Extending a lower bound as orbitals are added: H₅⁻ as a flat ring with equal angles and spacing 1.55 Å

H₅⁻, as a flat ring with equal angles and spacing 1.55 Å. We keep all 6 electrons, in 5 localized RHF/cc-pVDZ orbitals. Filled in the mean field: 1 = σ(H2–H3), 2 = σ(H2–H1–H5), 3 = σ(H4–H5). Empty: 4 = σ*(H1–H5–H4), 5 = σ*(H1–H2–H3).

Let a_p and b_p remove an up and a down electron from orbital p, and E_pq = a_p†a_q + b_p†b_q. Then H = Σ h_pq E_pq + ½ Σ (pq|rs) (E_pq E_rs − δ_qr E_ps) is defined by these rounded integrals, with h_pq = h_qp and (pq|rs) = (qp|rs) = (rs|pq). Any others are set to zero. That can drop small repulsion integrals. With that and the rounding, this H is only a model of the active space. Energies are in millihartree.
h11 = −1608, h22 = −1622, h33 = −1607, h44 = −1354, h55 = −1354, h12 = −66, h13 = −59, h23 = −65
(11|11) = 421, (11|22) = 272, (11|33) = 278, (11|44) = 281, (11|55) = 398, (22|22) = 429, (22|33) = 273, (22|44) = 340, (22|55) = 341, (33|33) = 420, (33|44) = 399, (33|55) = 280, (44|44) = 436, (44|55) = 304, (55|55) = 436
(12|12) = 34, (13|13) = 37, (14|14) = 44, (15|15) = 103, (23|23) = 34, (24|24) = 72, (25|25) = 72, (34|34) = 104, (35|35) = 43, (45|45) = 66
(11|12) = 24, (11|13) = 22, (11|14) = −57, (11|15) = 34, (11|23) = −25, (11|25) = −55, (11|34) = 13, (11|35) = 45, (11|45) = −38, (22|12) = 15, (22|13) = −31, (22|14) = 10, (22|15) = −44, (22|23) = 15, (22|24) = 57, (22|25) = 55, (22|34) = −42, (22|35) = 12, (22|45) = 73, (33|12) = −25, (33|13) = 22, (33|14) = 47, (33|15) = 10, (33|23) = 25, (33|24) = −56, (33|34) = 30, (33|35) = −57, (33|45) = −36, (44|12) = −29, (44|13) = 4, (44|14) = 47, (44|15) = 10, (44|23) = 37, (44|24) = −32, (44|25) = 32, (44|34) = −12, (44|35) = −47, (55|12) = 37, (55|13) = 3, (55|14) = −47, (55|15) = −10, (55|23) = −29, (55|24) = 32, (55|25) = −32, (55|34) = 12, (55|35) = 47
(12|13) = −14, (12|14) = −16, (12|15) = −40, (12|23) = −21, (12|24) = 15, (12|25) = −24, (12|34) = 8, (12|35) = 22, (12|45) = 12, (13|14) = −7, (13|15) = 40, (13|23) = −13, (13|34) = 42, (13|35) = −10, (13|45) = −36, (14|15) = −19, (14|23) = 22, (14|24) = −24, (14|25) = 19, (14|34) = −6, (14|35) = −34, (14|45) = 10, (15|23) = 9, (15|24) = −7, (15|25) = 10, (15|34) = −4, (15|35) = −7, (15|45) = −47, (23|24) = −22, (23|25) = 16, (23|34) = −41, (23|35) = −15, (23|45) = 13, (24|25) = 37, (24|34) = 10, (24|35) = 20, (24|45) = 32, (25|34) = −7, (25|35) = −24, (25|45) = 32, (34|35) = −18, (34|45) = −47, (35|45) = 12

We have numbered the empty orbitals roughly in order of falling occupation, from a preliminary diagonalization of the whole active space. We begin with orbitals 1 to 4, dropping every term of H that has another, and then bring back orbital 5. H, E₀, the operators and the sums over orbitals always refer to the orbitals kept so far.

E₀ is the lowest energy of this finite-basis H for 6 electrons with total spin 0. ⟨H⟩ is linear in the moments γ_pq = ⟨E_pq⟩ and Γ(pq|rs) = ⟨E_pq E_rs⟩ − δ_qr γ_ps, the spin-free one- and two-electron reduced density matrices (RDMs). As H is real, we can take the state to be real, with γ_pq = γ_qp and Γ(pq|rs) = Γ(rs|pq) = Γ(qp|sr). Minimizing ⟨H⟩ over all values of the moments that meet a chosen set of necessary conditions is a semidefinite program, and gives a lower bound (the variational 2-RDM method, or bootstrap).

Our operators are the excitations E_pq, the triplet excitations M_pq = √6 b_p†a_q, the singlet pairs S_pq = b_q a_p + b_p a_q, the triplet pairs T_pq = √6 a_q a_p, the hole pairs S† and T†, and c_p = √2 a_p and c†. The square roots only clear fractions. Averaging a state over all directions of its spin leaves γ and Γ unchanged, so we always do so, for trial states too. Then γ and Γ determine the averages of our operators' products. Normal ordering gives
⟨M_pq†M_rs⟩ = 3δ_pr γ_qs − Γ(qp|rs) − 2Γ(qs|rp)
⟨S_pq†S_rs⟩ = Γ(pr|qs) + Γ(ps|qr)
⟨T_pq†T_rs⟩ = Γ(pr|qs) − Γ(ps|qr)
For holes, add 2δ_pq w_rs + 2δ_rs w_pq − δ_ps w_rq − δ_rq w_ps to each Γ(pq|rs), where w = δ − γ.

The N-representability conditions that we impose are:
- Sum rules, two for the number of electrons and one for the total spin: Σ γ_pp = 6, Σ_r Γ(pq|rr) = 5γ_pq and Σ_r Γ(pr|rq) = −γ_pq.
- Box bounds: 0 ≤ γ_pp ≤ 2, 0 ≤ Γ(pp|qq) ≤ 4, and any other γ is within ±1 and Γ within ±2.
- ⟨A†A⟩ ≥ 0 for each single operator A above.
- The square O†O has ⟨O†O⟩ ≥ 0 for every real combination O of the operators in a chosen basis, so that their moment matrix ⟨A†B⟩ is positive semidefinite. It has a block for each type of operator, and the constant 1 counts as type E. Complete blocks give the P (S, T), Q (S†, T†) and G (E, M) conditions. With only two holes, as at the start, Q alone would already be exact.

This H is small enough to diagonalize, so we do that first. To make a trial state, we take the main kets of the exact lowest state, and optimize and round their amplitudes. This trial state, which we don't normalize, gives an upper bound. In its kets, pq creates the singlet pair a_p†b_q† + a_q†b_p†, and pp creates a_p†b_p†.
ψ = 500|11 22 33⟩ − 68|11 22 44⟩ − 40|11 33 44⟩ − 23|22 33 44⟩ − 21|12 33 44⟩ − 11|13 22 44⟩ + 5|11 23 44⟩ − 2|11 24 33⟩
Its energy is U ≈ −5346.381, and its correlation energy, counted from its first ket, is 24. The orbitals hold 1.99, 1.98, 1.96 and 0.06 electrons, each rounded separately. By the gap we mean U minus the lower bound, and by a gain or loss a rise or fall of the lower bound. We also solve with complete blocks beforehand, and use that bound and E₀ to judge our progress and decide when to stop.

We start with these operators in the basis:
Complete blocks: E, M, S, T
The bound is then −5353.14.

At each step we look for single operators or small groups that would rule out the current minimizer, and shortlist them, mainly by cheap estimates that use ψ. We try each candidate by solving again, and keep the one that raises the bound most per operator. Those that we show or work through are picked afterwards: the winner, and a sample that favours large gains and violations. Choices are made before rounding, and ties or very near ties are broken arbitrarily. Gains, losses and computed bounds follow from the rounded gaps, so a very small gain or loss shows as zero. Moments, matrix entries, weights and other diagnostics are each rounded from unrounded values, so they can disagree in the last digits, or show as zero when small. Numbers are computed in floating point unless they are called proved. Proved bounds are rounded outwards, and the windows between them come from the printed numbers, as do percentages. By the minimizer we mean the optimal moments, taken near their analytic centre if they aren't unique.

The dual solution is a certificate: it writes ⟨H⟩ as the bound plus nonnegative terms, such as weighted squares. A term's slack is its value in ψ, so the slacks add up to the gap and show where the bound, or ψ, falls short. In a tight certificate, an operator's square can therefore have a large weight only if the operator nearly annihilates ψ. A certificate's split into squares isn't unique, so squares that we quote in different places can come from different splits. If a square averages to −v at the minimizer, forcing it up to zero should raise the bound by about kv²/2, where k is its stiffness. A new operator often gains more than that, since it allows other squares too. One extra solve gives the stiffness of every square: 1/k = gᵀ(∇²Φ)⁻¹g, where g is the gradient of that average with respect to the independent moments, and Φ = −μ Σ log det is the interior-point solver's barrier, summed over the blocks and scalar inequalities, at the central path's point with μ = gap/200.

Step 1. The gap is 6.76. We try 22 candidates, and show 8.
Slack in each block or other part of the certificate, leaving out any that rounds to zero: E 3.8, M 3.0.
Terms with most slack, taking at most one from each block: the square of E34 − 0.53 E22 − 0.47 E24 + 0.71 + … with weight 135 has 2.0; the square of M23 − 0.68 M32 − 0.61 M14 − 0.6 M34 + … with weight 4.9 has 1.4.
The off-diagonal moments that lower the minimizer's energy most, relative to ψ, are Γ(34|34) = −0.31 (−0.26 in ψ; coefficient 104 in ⟨H⟩, counting every term with this moment), Γ(24|24) = −0.22 (−0.16 in ψ; coefficient 72 in ⟨H⟩) and Γ(14|14) = −0.14 (−0.09 in ψ; coefficient 44 in ⟨H⟩).
add | lowest eigenvector of the enlarged matrix | eigenvalue −v | eigenvector's square in ψ | k | kv²/2 | gain
S11†, S22†, S33†, S44† | 0.6 S33† + 0.6 S22† + 0.4 S11† + 0.2 S44† | −0.19 | 0.007 | 350 | 6.3 | 6.08
S11†, S33† | 0.9 S11† + 0.5 S33† | −0.0093 | 0.045 | 1700 | 0.07 | 0.09
S11†, S33†, S44† | 0.8 S33† + 0.6 S11† + 0.2 S44† | −0.11 | 0.005 | 600 | 3.6 | 3.99
S11†, S44† | S11† + 0.08 S44† | −0.015 | 0.0034 | 1900 | 0.21 | 0.19
S13†, S22† | 0.9 S22† − 0.5 S13† | −0.0060 | 0.025 | 4000 | 0.07 | 0.08
S14†, S24† | 0.7 S14† − 0.7 S24† | −0.0051 | 0.00003 | 6000 | 0.08 | 0.10
S22†, S33†, S44† | 0.7 S33† + 0.7 S22† + 0.2 S44† | −0.15 | 0.005 | 590 | 6.6 | 4.31
T12†, T13† | 0.7 T12† − 0.7 T13† | −0.024 | 0 | 2000 | 0.58 | 0.50
We keep S11†, S22†, S33† and S44†. To see why S33† and S44† go together, note that S33†|11 22 44⟩ = S44†|11 22 33⟩. These kets have amplitudes −68 and 500 in ψ, so they cancel in S33† + 0.14 S44†. Its square averages to 0.00006 in ψ, against 0.072 for S33† alone. The new certificate has S44† in the square of S33† + 0.45 S11† + 0.31 S22† + 0.19 S44†, with weight 78, and its cross terms with S44† supply 59 of the coefficient 104 of Γ(34|34) in ⟨H⟩.

Step 2. The gap is 0.680. We try 22 candidates, and show 9.
Slack by part: E 0.37, M 0.30, S† 0.01.
Terms with most slack: the square of E22 + 0.81 E14 + 0.67 E12 − 3.25 + … with weight 43 has 0.19; the square of M22 − 0.8 M24 + 0.66 M12 + 0.43 M13 + … with weight 41 has 0.13.
(a) The minimizer has γ44 = 0.067 (0.061 in ψ). For A = T14† and B = T23†,
⟨A†A⟩ = 6 − 3γ11 − 3γ44 + Γ(11|44) − Γ(14|41) = 0
⟨A†B⟩ = Γ(12|43) − Γ(13|42) = −0.00064, ⟨B†B⟩ = 6 − 3γ22 − 3γ33 + Γ(22|33) − Γ(23|32) = 0
So O = A + B has ⟨O†O⟩ = −0.0013, against 0 in ψ.
Adding T14† and T23† would give the enlarged matrix the lowest eigenvalue −0.00064, whose eigenvector's square has stiffness 14000, which suggests a gain of 0.003. They gain 0.003.
(b) The minimizer has Γ(12|32) = −0.0060 (−0.0034 in ψ; coefficient −42 in ⟨H⟩) and Γ(14|34) = 0.016 (0.043 in ψ; coefficient −12 in ⟨H⟩). For A = S13†, B = S22† and C = S44†,
⟨A†A⟩ = 2 − γ11 − γ33 + Γ(11|33) + Γ(13|31) = 0.002
⟨A†B⟩ = 2Γ(12|32) = −0.0119, ⟨B†B⟩ = 4 − 4γ22 + 2Γ(22|22) = 0.025
⟨A†C⟩ = 2Γ(14|34) = 0.03, ⟨B†C⟩ = 2Γ(24|24) = −0.30, ⟨C†C⟩ = 4 − 4γ44 + 2Γ(44|44) = 3.87
So O = A + B + 0.07C has ⟨O†O⟩ = −0.016, against 0.0006 in ψ.
Adding S13† would give eigenvalue −0.010 and stiffness 5100, so we expect 0.26. It gains 0.331.
(c) The minimizer has Γ(13|22) = 0.022 (0.016 in ψ; coefficient −62 in ⟨H⟩) and γ44 = 0.067 (0.061 in ψ). For A = T12†, B = T23† and C = T34†,
⟨A†A⟩ = 6 − 3γ11 − 3γ22 + Γ(11|22) − Γ(12|21) = 0
⟨A†B⟩ = 3γ13 + Γ(12|23) − Γ(13|22) = −0.011, ⟨B†B⟩ = 6 − 3γ22 − 3γ33 + Γ(22|33) − Γ(23|32) = 0
⟨A†C⟩ = Γ(13|24) − Γ(14|23) = 0.009, ⟨B†C⟩ = 3γ24 + Γ(23|34) − Γ(24|33) = −0.002, ⟨C†C⟩ = 6 − 3γ33 − 3γ44 + Γ(33|44) − Γ(34|43) = 0
So O = A + 0.7B − 0.6C has ⟨O†O⟩ = −0.025, against 0 in ψ.
Adding T12†, T23† and T34† would give eigenvalue −0.013 and stiffness 4000, so we expect 0.34. They gain 0.313.
Gains from other candidates: S12† → 0.233; S14† → 0.156; S23† → 0.169; T13† and T23† → 0.134; T23† and T24† → 0.009; T23† and T34† → 0.019.
We keep S13†, which puts a singlet pair into σ(H2–H3) and σ(H4–H5). Since S13† puts an electron into the nearly full σ(H2–H3), it nearly annihilates ψ, and its square averages to only 0.0019 there. The new certificate has S13† in the square of S33† + 0.48 S13† + 0.16 S22† + 0.14 S44† + …, with weight 77.

With 5 operators added, the gap is 0.349. We stop here, and accept this gap against the 0.022 that complete blocks would leave. We try removing each operator in turn, and drop 18 that add little. We keep these, with a gap of 0.349:
Block E: all but E11
Block M: all but M44
Block S†: S11†, S13†, S22†, S33†, S44†

The sum-of-squares certificate for the conditions that we chose, rounded to rational numbers and verified in exact arithmetic, proves E₀ ≥ −5346.731.

With the trial state, we have proved −5346.731 ≤ E₀ ≤ −5346.381, a window of 0.350, or 1.5% of ψ's correlation energy. Our earlier diagonalization gave E₀ ≈ −5346.403, so the lower bound is off by 0.328 and the upper by 0.022.

Now bring back orbital 5, σ*(H1–H2–H3). That can lower E₀, so the last lower bound need not hold.

As before, we first diagonalize H, solve with complete blocks, and make a trial state:
ψ = 100|11 22 33⟩ − 14|11 22 44⟩ − 14|22 33 55⟩ − 9|11 33 55⟩ − 8|11 33 44⟩ − 6|11 33 45⟩ + 5|14 22 35⟩ − 4|11 23 55⟩ − 4|12 33 44⟩ − 4|22 33 44⟩ + 3|11 22 45⟩ − 3|11 22 55⟩ − 3|11 24 35⟩ − 3|14 25 33⟩ + 3|22 33 45⟩ + 2|11 23 44⟩ + 2|11 44 55⟩ + 2|15 22 34⟩ + 2|22 44 55⟩ + 2|33 44 55⟩
Its energy is U ≈ −5388.300, and its correlation energy, counted from its first ket, is 66. The orbitals hold 1.94, 1.95, 1.94, 0.08 and 0.08 electrons, each rounded separately.

With the basis that we have, the bound is −12778.

No operator in the basis acts on the new orbital yet. So for as long as box bounds account for over 30% of the gap, we try whole classes of operators that do, and keep the class that gains most per operator if it closes at least a fifth of the gap. The gap is 7390.
Terms with most slack: 152(2 − Γ(33|35)) has 305; 146(2 + Γ(22|25)) has 292; 146(2 + Γ(22|45)) has 286.
Off the diagonal, the energy is lowered most by Γ(22|45) = −2 (−0.04 in ψ; coefficient 146 in ⟨H⟩) and Γ(33|35) = 2 (0.00 in ψ; coefficient −114 in ⟨H⟩).
add | gain
E15, E25, E35, E45 | 5790
E15, E25, E35, E45, E51, E52, E53, E54, E55 | 7327
E51, E52, E53, E54 | 5343
M15, M25, M35, M45 | 4989
M15, M25, M35, M45, M51, M52, M53, M54, M55 | 6853
M51, M52, M53, M54 | 4588
S15, S25, S35, S45, S55 | 229
S15†, S25†, S35†, S45†, S55† | 2900
T15, T25, T35, T45 | 5
T15†, T25†, T35†, T45† | 0
We keep E15, E25, E35 and E45.

The gap is 1600.
Slack by part: box bounds 1279, single operators 91, E 221, M 7, S† 2.
Terms with most slack: 94(2 − Γ(15|45)) has 188; 103(2 + Γ(15|15)) has 179; 66(2 + Γ(45|45)) has 134.
Off the diagonal, the energy is lowered most by Γ(15|45) = 2 (0.00 in ψ; coefficient −94 in ⟨H⟩), Γ(35|55) = −2 (0.00 in ψ; coefficient 94 in ⟨H⟩), Γ(22|45) = −1.32 (−0.04 in ψ; coefficient 146 in ⟨H⟩) and Γ(15|15) = −2 (−0.26 in ψ; coefficient 103 in ⟨H⟩).
add | gain
E51, E52, E53, E54 | 1309
E51, E52, E53, E54, E55 | 1537
M15, M25, M35, M45 | 382
M15, M25, M35, M45, M51, M52, M53, M54, M55 | 1463
M51, M52, M53, M54 | 343
S15, S25, S35, S45, S55 | 197
S15†, S25†, S35†, S45†, S55† | 848
T15, T25, T35, T45 | 0
T15†, T25†, T35†, T45† | 4
We keep E51, E52, E53 and E54.

The gap is 290.6.
Terms with most slack: 47(2 + Γ(11|15)) has 95; 41(2 − Γ(15|55)) has 81; the square of E54 − 0.81 E15 − 0.8 E44 + 1.16 + … with weight 69 has 40.
Off the diagonal, the energy is lowered most by Γ(11|15) = −2 (0.00 in ψ; coefficient 68 in ⟨H⟩), Γ(22|45) = −0.61 (−0.04 in ψ; coefficient 146 in ⟨H⟩) and Γ(11|45) = 0.75 (0.01 in ψ; coefficient −76 in ⟨H⟩).
add | gain
E55 | 227.9
M15, M25, M35, M45 | 221.0
M15, M25, M35, M45, M51, M52, M53, M54, M55 | 247.5
M51, M52, M53, M54 | 151.1
S15, S25, S35, S45, S55 | 208.7
S15†, S25†, S35†, S45†, S55† | 200.6
T15, T25, T35, T45 | 0.0
T15†, T25†, T35†, T45† | 1.5
We keep E55, which counts the electrons in σ*(H1–H2–H3).

Step 1. The gap is 62.7. We try 26 candidates, and show 8.
Slack by part: box bounds 2, single operators 2, E 52, M 2, S† 5.
Terms with most slack: the square of E15 + 0.91 E25 + 0.65 E44 − 1.65 + … with weight 77 has 15; the square of S11† + 0.95 S33† + 0.81 S22† + 0.4 S44† + … with weight 13 has 4.2.
(a) The minimizer has Γ(15|15) = −0.57 (−0.26 in ψ; coefficient 103 in ⟨H⟩), Γ(11|11) = 1.82 (1.93 in ψ), γ11 = 1.90, γ55 = 0.15 and Γ(55|55) = 0. For O = S11† + 0.3 S55†,
⟨O†O⟩ = [4 − 4γ11 + 2Γ(11|11)] + 0.09[4 − 4γ55 + 2Γ(55|55)] + 1.2Γ(15|15) = 0.04 + 0.31 − 0.68 = −0.33, against 0.11 in ψ.
Adding S55† would give eigenvalue −0.56 and stiffness 76, so we expect 12. It gains 18.6.
(b) The minimizer has Γ(11|55) = 0.20 (0.08 in ψ) and Γ(15|51) = 0.04. For O = M15 − 0.3 M51,
⟨O†O⟩ = [3γ55 − 2Γ(11|55) − Γ(15|51)] + 0.09[3γ11 − 2Γ(11|55) − Γ(15|51)] + 1.8Γ(15|15) = 0.01 + 0.47 − 1.03 = −0.55, against 0.17 in ψ.
Adding M15 and M51 would give eigenvalue −0.70 and stiffness 31, so we expect 7.6. They gain 15.4, and separately they gain 3.0 and 0.5.
Gains from other candidates: M44 → 0.3; M52 → 1.8; M53 → 0.2; S11, S22 and S55 → 11.7; S12† → 1.7; S45† → 4.9.
We keep S55†, which puts a singlet pair into σ*(H1–H2–H3). Note that S11†|22 33 55⟩ = S55†|11 22 33⟩. These kets have amplitudes −14 and 100 in ψ, so they cancel in S11† + 0.14 S55†. Its square averages to 0.013 in ψ, against 0.087 for S11† alone. The new certificate has S55† in the square of S11† + 0.66 S22† + 0.47 S33† + 0.29 S55† + …, with weight 34, and its cross terms with S55† supply 39 of the coefficient 103 of Γ(15|15) in ⟨H⟩.

Step 2. The gap is 44.1. We try 25 candidates, and show 11.
Terms with most slack: the square of E44 + 0.94 E25 + 0.82 E33 − 2.93 + … with weight 79 has 9.
(a) The minimizer has γ33 = 1.90 (1.94 in ψ) and Γ(35|53) = −0.01 (−0.06 in ψ; coefficient 43 in ⟨H⟩). For A = M33, B = M55, C = M12 and D = M21,
⟨A†A⟩ = 3γ33 − 3Γ(33|33) = 0.078
⟨A†B⟩ = −Γ(33|55) − 2Γ(35|53) = −0.142, ⟨B†B⟩ = 3γ55 − 3Γ(55|55) = 0.356
⟨A†C⟩ = −Γ(12|33) − 2Γ(13|32) = −0.026, ⟨B†C⟩ = −Γ(12|55) − 2Γ(15|52) = −0.049, ⟨C†C⟩ = 3γ22 − 2Γ(11|22) − Γ(12|21) = 0.252
⟨A†D⟩ = −Γ(12|33) − 2Γ(13|32) = −0.026, ⟨B†D⟩ = −Γ(12|55) − 2Γ(15|52) = −0.049, ⟨C†D⟩ = −3Γ(12|12) = −0.136, ⟨D†D⟩ = 3γ11 − 2Γ(11|22) − Γ(12|21) = 0.254
So O = A + 0.5B + 0.4C + 0.4D has ⟨O†O⟩ = −0.018, against 0.074 in ψ.
Adding M55 would give eigenvalue −0.024 and stiffness 350, so we expect 0.1. It gains 0.3.
(b) The minimizer has Γ(24|25) = −0.31 (−0.11 in ψ; coefficient 74 in ⟨H⟩) and Γ(22|22) = 1.84 (1.93 in ψ). For A = S22†, B = S11† and C = S45†,
⟨A†A⟩ = 4 − 4γ22 + 2Γ(22|22) = 0.07
⟨A†B⟩ = 2Γ(12|12) = 0.09, ⟨B†B⟩ = 4 − 4γ11 + 2Γ(11|11) = 0.14
⟨A†C⟩ = 2Γ(24|25) = −0.63, ⟨B†C⟩ = 2Γ(14|15) = 0.32, ⟨C†C⟩ = 2 − γ44 − γ55 + Γ(44|55) + Γ(45|54) = 1.77
So O = A − 0.6B + 0.4C has ⟨O†O⟩ = −0.36, against 0.12 in ψ.
Adding S45† would give eigenvalue −0.35 and stiffness 100, so we expect 6.1. It gains 8.7.
Gains from other candidates: M15 → 2.4; M15 and M51 → 8.2; M44 → 0.3; M52 → 1.9; S11, S23 and S55 → 1.3; S11 and S55 → 0.5; S24† → 0.2; S34† → 0.5; S35† → 0.4.
We keep S45†, which puts a singlet pair into σ*(H1–H5–H4) and σ*(H1–H2–H3).

Step 3. The gap is 35.4. We try 24 candidates, and show 6.
Off the diagonal, the energy is lowered most by Γ(34|34) = −0.37 (−0.27 in ψ; coefficient 104 in ⟨H⟩), Γ(15|15) = −0.35 (−0.26 in ψ; coefficient 103 in ⟨H⟩) and Γ(45|54) = −0.12 (0.01 in ψ; coefficient 66 in ⟨H⟩).
add | eigenvector | −v | in ψ | k | kv²/2 | gain
M15 | 0.6 M15 − 0.4 M11 + 0.3 M21 + 0.3 M12 + … | −0.14 | 0.11 | 53 | 0.5 | 1.2
M15, M51 | 0.8 M15 − 0.4 M34 + 0.3 M24 − 0.2 M51 + … | −0.29 | 0.040 | 56 | 2.4 | 3.6
S12† | 0.8 S12† − 0.5 S33† + 0.3 S11† + 0.2 S22† + … | −0.089 | 0.030 | 160 | 0.6 | 1.5
S15† | 0.5 S11† + 0.5 S15† + 0.4 S13† − 0.4 S22† + … | −0.049 | 0.011 | 300 | 0.4 | 1.0
S23† | 0.8 S23† − 0.5 S11† − 0.2 S55† − 0.2 S22† + … | −0.11 | 0.042 | 150 | 0.9 | 1.6
S25† | 0.6 S11† − 0.6 S25† − 0.4 S22† − 0.2 S33† + … | −0.075 | 0.015 | 180 | 0.5 | 1.3
We keep M15 and M51. Note that M15|22 33 55⟩ = −M51|11 22 33⟩. These kets have amplitudes −14 and 100 in ψ, so they cancel in M15 − 0.14 M51. Its square averages to 0.025 in ψ, against 0.14 for M15 alone. The new certificate has M51 in the square of M15 − 0.52 M34 + 0.51 M33 − 0.22 M51 + …, with weight 15, and its cross terms with M51 supply 19 of the coefficient 103 of Γ(15|15) in ⟨H⟩.

Step 4. The gap is 31.8. We try 22 candidates, and show 7.
Terms with most slack: the square of E44 + 0.89 E33 − 0.6 E35 − 2.54 + … with weight 110 has 10.
add | eigenvector | −v | in ψ | k | kv²/2 | gain
M25 | 0.6 M25 + 0.4 M15 − 0.4 M22 + 0.3 M21 + … | −0.11 | 0.076 | 52 | 0.3 | 1.1
M25, M35, M52 | 0.6 M25 + 0.4 M34 − 0.4 M35 + 0.4 M24 + … | −0.22 | 0.087 | 45 | 1.1 | 4.1
M25, M52 | 0.6 M25 + 0.4 M24 + 0.4 M15 + 0.3 M34 + … | −0.19 | 0.062 | 54 | 1.0 | 3.0
M53 | 0.6 M34 − 0.3 M31 + 0.3 M23 + 0.05 M53 + … | −0.011 | 0.052 | 790 | <0.1 | 0.2
S15† | 0.7 S15† − 0.5 S22† + 0.5 S33† + 0.2 S13† + … | −0.058 | 0.010 | 220 | 0.4 | 0.8
S23† | 0.8 S23† − 0.6 S11† − 0.2 S55† − 0.2 S33† + … | −0.10 | 0.040 | 150 | 0.8 | 1.2
T15†, T34† | 0.7 T15† − 0.7 T34† | −0.073 | 0.0070 | 360 | 1.0 | 1.8
We keep M25 and M52.

Step 5. The gap is 28.82. We try 23 candidates, and show 9.
(a) The minimizer has Γ(25|35) = 0.23 (0.07 in ψ; coefficient −48 in ⟨H⟩) and Γ(15|15) = −0.36 (−0.26 in ψ; coefficient 103 in ⟨H⟩). For A = S23†, B = S11† and C = S55†,
⟨A†A⟩ = 2 − γ22 − γ33 + Γ(22|33) + Γ(23|32) = 0.03
⟨A†B⟩ = 2Γ(12|13) = 0.01, ⟨B†B⟩ = 4 − 4γ11 + 2Γ(11|11) = 0.17
⟨A†C⟩ = 2Γ(25|35) = 0.45, ⟨B†C⟩ = 2Γ(15|15) = −0.71, ⟨C†C⟩ = 4 − 4γ55 + 2Γ(55|55) = 3.68
So O = A − 0.8B − 0.3C has ⟨O†O⟩ = −0.16, against 0.10 in ψ.
Adding S23† would give eigenvalue −0.11 and stiffness 150, so we expect 0.91. It gains 1.62.
(b) The minimizer has γ55 = 0.14 (0.08 in ψ) and γ44 = 0.13 (0.08 in ψ). For A = T15†, B = T24† and C = T25†,
⟨A†A⟩ = 6 − 3γ11 − 3γ55 + Γ(11|55) − Γ(15|51) = 0.01
⟨A†B⟩ = Γ(12|54) − Γ(14|52) = −0.04, ⟨B†B⟩ = 6 − 3γ22 − 3γ44 + Γ(22|44) − Γ(24|42) = 0.03
⟨A†C⟩ = −3γ12 + Γ(12|55) − Γ(15|52) = −0.04, ⟨B†C⟩ = −3γ45 + Γ(22|45) − Γ(24|52) = −0.05, ⟨C†C⟩ = 6 − 3γ22 − 3γ55 + Γ(22|55) − Γ(25|52) = 0.05
So O = A + 0.9B + 0.8C has ⟨O†O⟩ = −0.14, against 0.014 in ψ.
Adding T15†, T24† and T25† would give eigenvalue −0.061 and stiffness 550, so we expect 1.0. They gain 1.55.
(c) The minimizer has γ55 = 0.14 (0.08 in ψ). For A = T15† and B = T25†,
⟨A†A⟩ = 6 − 3γ11 − 3γ55 + Γ(11|55) − Γ(15|51) = 0.009
⟨A†B⟩ = −3γ12 + Γ(12|55) − Γ(15|52) = −0.041, ⟨B†B⟩ = 6 − 3γ22 − 3γ55 + Γ(22|55) − Γ(25|52) = 0.045
So O = A + 0.7B has ⟨O†O⟩ = −0.026, against 0.041 in ψ.
Adding T15† and T25† would give eigenvalue −0.017 and stiffness 500, so we expect 0.07. They gain 0.14.
Gains from other candidates: M35 → 1.11; M44 → 0.44; M53 → 1.45; M54 → 0.33; S35† → 0.50; T15† and T24† → 0.22.
We keep S23†, which puts a singlet pair into σ(H2–H1–H5) and σ(H4–H5). Since S23† puts an electron into the nearly full σ(H2–H1–H5), it nearly annihilates ψ, and its square averages to only 0.010 there. The new certificate has S23† in the square of S22† − 0.67 S23† + 0.62 S11† + 0.31 S55† + …, with weight 19, and its cross terms with S23† supply −16 of the coefficient −48 of Γ(25|35) in ⟨H⟩.

Step 6. The gap is 27.20. We try 23 candidates, and show 7.
Slack by part: single operators 0.4, E 20.3, M 4.7, S† 1.8.
add | eigenvector | −v | in ψ | k | kv²/2 | gain
M35 | 0.6 M33 + 0.6 M35 − 0.4 M34 − 0.1 M23 + … | −0.11 | 0.049 | 64 | 0.39 | 0.93
M53 | 0.7 M25 + 0.5 M34 + 0.3 M33 + 0.09 M53 + … | −0.044 | 0.047 | 530 | 0.51 | 1.06
S12† | 0.7 S12† − 0.7 S33† − 0.2 S13† − 0.2 S44† + … | −0.039 | 0.016 | 250 | 0.19 | 0.39
S14† | 0.6 S11† − 0.5 S33† − 0.5 S14† − 0.3 S23† + … | −0.016 | 0.015 | 580 | 0.07 | 0.18
S34† | 0.7 S34† + 0.5 S11† − 0.4 S22† − 0.1 S45† + … | −0.054 | 0.0069 | 450 | 0.66 | 1.11
S35† | 0.7 S33† − 0.6 S35† − 0.3 S11† + 0.2 S23† + … | −0.079 | 0.029 | 130 | 0.41 | 0.83
T15†, T24†, T25† | 0.6 T15† + 0.6 T24† + 0.6 T25† | −0.068 | 0.0054 | 570 | 1.3 | 1.92
We keep S34†, which puts a singlet pair into σ(H4–H5) and σ*(H1–H5–H4).

Step 7. The gap is 26.09. We try 23 candidates, and show 6.
Off the diagonal, the energy is lowered most by Γ(34|34) = −0.36 (−0.27 in ψ; coefficient 104 in ⟨H⟩), Γ(15|15) = −0.35 (−0.26 in ψ; coefficient 103 in ⟨H⟩) and Γ(45|54) = −0.08 (0.01 in ψ; coefficient 66 in ⟨H⟩).
add | eigenvector | −v | in ψ | k | kv²/2 | gain
M35 | 0.7 M33 + 0.5 M35 − 0.3 M34 + 0.2 M12 + … | −0.10 | 0.045 | 89 | 0.45 | 0.92
M53 | 0.6 M25 + 0.5 M34 + 0.3 M33 + 0.09 M53 + … | −0.037 | 0.045 | 760 | 0.52 | 1.01
S12† | 0.7 S12† − 0.6 S33† − 0.2 S44† − 0.1 S22† + … | −0.040 | 0.019 | 220 | 0.18 | 0.30
S14† | 0.7 S33† + 0.5 S14† + 0.4 S23† − 0.4 S11† + … | −0.017 | 0.018 | 850 | 0.12 | 0.36
S24† | 0.7 S24† + 0.5 S34† − 0.4 S33† − 0.2 S13† + … | −0.039 | 0.0086 | 930 | 0.71 | 1.52
S35† | 0.7 S33† − 0.7 S35† − 0.2 S11† + 0.1 S23† + … | −0.082 | 0.033 | 150 | 0.50 | 1.25
We keep S24†, which puts a singlet pair into σ(H2–H1–H5) and σ*(H1–H5–H4). The new certificate has S24† in the square of S34† + 0.8 S24† − 0.3 S33† − 0.27 S23† + …, with weight 48, and its cross terms with S24† supply −76 of the coefficient −130 of γ23 in ⟨H⟩.

In tables, O combines the new operators, and perhaps some already in the basis, so that its square has a negative average at the minimizer.

Steps 8 to 12, showing only what we keep:
step | gap | add | O | ⟨O†O⟩ | in ψ | gain
8 | 24.57 | S25† | S24† + 0.9 S25† | −0.060 | 0.012 | 1.93
9 | 22.64 | S35† | S33† − 0.9 S35† + 0.2 S44† | −0.088 | 0.070 | 1.72
10 | 20.92 | S14† | S34† − 0.8 S35† + 0.7 S14† | −0.044 | 0.0052 | 1.58
11 | 19.34 | S15† | S15† + 0.5 S25† | −0.023 | 0.0010 | 1.93
12 | 17.41 | S12† | S12† − 0.7 S33† − 0.2 S44† | −0.10 | 0.027 | 2.90

With 23 operators added, the gap is 14.51. We stop here to keep the program small. We try removing each operator in turn, and drop M11, M22, M23, M31, M32 and M33, which add little. The gap is then 15.30.

The sum-of-squares certificate for the conditions that we chose, rounded to rational numbers and verified in exact arithmetic, proves E₀ ≥ −5403.60. These are some of its main squares:
weight | operator | slack
90 | E44 + 0.73 E33 + 0.67 E14 − 2.57 + … | 4.3
61 | E15 − 0.59 E22 − 0.58 E54 + 0.96 + … | 2.6
43 | E34 − 0.72 E24 − 0.5 E45 + 0.63 + … | 1.4
18 | M15 − 0.51 M34 − 0.33 M14 + 0.26 M21 + … | 0.4
12 | M24 + 0.97 M34 + 0.75 M25 − 0.36 M14 + … | 0.5

With the trial state, we have proved −5403.60 ≤ E₀ ≤ −5388.30, a window of 15.30, or 23% of ψ's correlation energy. Our earlier diagonalization gave E₀ ≈ −5389.52, so the lower bound is off by 14.08 and the upper by 1.22.

Here is a summary, with the gaps that complete blocks would leave, alone and with the T1 and T2 conditions (⟨O†O + OO†⟩ ≥ 0 for every cubic O):
orbitals | operators kept | gap | with P, Q and G | with T1 and T2 too
4 | 36 | 0.349 | 0.022 | 0.022
5 | 53 | 15.30 | 7.86 | 1.321